A particle in a floor plan of ten rectangles

· · A B C
D E F G ·
H I · J ·

The columns are 4, 1, 3, 3 and 1 wide, and the rows, from the top, 2, 1 and 2 high. Bound the lowest eigenvalue λ of the continuum −∇² in the lettered region, with ψ = 0 on its walls. How is the kinetic energy shared between the directions?

Bounds, including the ranges in percent, are rounded outwards (lower ones down, upper ones up). Gaps and those ranges come from the printed bounds.

Enlarging the region lowers λ, so the enclosing 12×5 box gives λ ≥ π²(1/144 + 1/25) ≥ 0.4633. Rounding it into a disc of the same area 41 also lowers it (Faber–Krahn), so λ ≥ 2.4048²π/41 ≥ 0.4431. Along a wall-to-wall chord of length ℓ, the kinetic energy is at least π²/ℓ² per unit probability. Summed over the axis-parallel chords through a point, 1/ℓ² is 1/121 + 1/25 = 146/3025 in G; 1/49 + 1/25 = 74/1225 in B; 1/121 + 1/9 = 130/1089 in D, E and F; 1/49 + 1/9 = 58/441 in A; 1/25 + 1/9 = 34/225 in H, I and J; 1/49 + 1/4 = 53/196 in C. So λ ≥ 146π²/3025 ≥ 0.4763.

The inscribed 6×3 rectangle ABFG gives λ ≤ 5π²/36 ≤ 1.371. A better trial state mixes the normalized ground states of two rectangles, each extended by zero: u₁ on ABFG (6×3, level 1.371) and u₂ on BGJ (3×5, level 1.492). Where they overlap, (∫uᵢuⱼ, ∫∇uᵢ·∇uⱼ) is (0.439, 0.295) for u₁u₂. These are rounded to the safe side, and ψ = 5u₁ + 4u₂ has ∫ψ² ≥ 58.56 and ∫|∇ψ|² ≤ 69.947, so λ ≤ 1.195.

Hersch's method gives each shared edge its own number p, and adds p∫ψ² over that edge to the energy on one side and −p∫ψ² on the other, which changes nothing in total. Each rectangle then separates into intervals with these Robin coefficients at their ends (∞ at walls), and λ is at least the lowest rectangle's level. The table gives each interval's two coefficients and its ground state, with rounded constants and coordinates measured within the rectangle, and adds up the exact levels, each rounded down.

rectangle | x ends: ground state | y ends: ground state | level ≥
A | (∞, −0.27): sin(0.247x) | (0.38, ∞): sin(0.972(2−y)) | 0.060 + 0.944 = 1.004
B | (0.27, 1.44): sin(0.553(3−x) + 0.37) | (0.08, ∞): sin(0.833(2−y)) | 0.305 + 0.694 = 0.999
C | (−1.44, ∞): sinh(1.20(1−x)) | (∞, ∞): sin(πy/2) | −1.442 + 2.467 = 1.025
D | (∞, −0.46): sinh(0.432x) | (−0.57, ∞): sin(1.09(1−y)) | −0.187 + 1.184 = 0.997
E | (0.46, −1.87): cosh(1.92x + 0.24) | (1.46, ∞): sin(2.16(1−y)) | −3.687 + 4.684 = 0.997
F | (1.87, −0.81): sinh(0.805x + 0.46) | (∞, −0.38): sin(1.28y) | −0.648 + 1.645 = 0.997
G | (0.81, ∞): sin(0.790(3−x)) | (0.56, −0.08): cos(0.611y − 0.74) | 0.623 + 0.373 = 0.996
H | (∞, −0.34): sinh(0.269x) | (∞, 0.57): sin(1.04y) | −0.073 + 1.074 = 1.001
I | (0.34, ∞): sin(1.76(1−x)) | (∞, −1.46): sinh(1.45y) | 3.102 − 2.107 = 0.995
J | (∞, ∞): sin(πx/3) | (∞, −0.56): sinh(0.304y) | 1.096 − 0.093 = 1.003

Hence λ ≥ 0.995, set by I. Subdividing tightens this. Each row below uses the optimal p on its grid for the lower bound, and Rayleigh–Ritz with piecewise biquadratic functions for the upper one. Graded parts grow as 1:3:5:… from both ends.

parts per side | numbers p | functions | lower | upper | gap/upper | time
1 | 11 | 23 | 1.000 | 1.094 | 8.6% | 7 ms
2 equal | 62 | 125 | 1.019 | 1.074 | 5.1% | 20 ms
4 equal | 284 | 569 | 1.040 | 1.068 | 2.6% | 40 ms
8 equal | 1208 | 2417 | 1.053 | 1.066 | 1.2% | 0.1 s
8 graded | 1208 | 2417 | 1.0587 | 1.0644 | 0.54% | 90 ms
16 graded | 4976 | 9953 | 1.0624 | 1.0641 | 0.16% | 0.5 s

The certificate's 0.995 closes 88% of the gap between the chords' 0.4763 and the upper bound 1.0641.

Let T be the ground state's kinetic energy along the x axis. Multiplying that term by t is the same as dividing lengths along the axis by √t, and the new level is at most 1.0641 + (t − 1)T.

t | lower | upper | hence
0.25 | 0.61978 | 0.62074 | T ≤ 0.593
0.64 | 0.8841 | 0.8864 | T ≤ 0.500
0.81 | 0.9742 | 0.9768 | T ≤ 0.474
1.21 | 1.1454 | 1.1484 | T ≥ 0.387
1.44 | 1.2271 | 1.2301 | T ≥ 0.370
4 | 1.9013 | 1.9048 | T ≥ 0.279

With 1.0624 ≤ λ ≤ 1.0641, T is 36% to 45% of λ along x (the best trial state has 40.3%).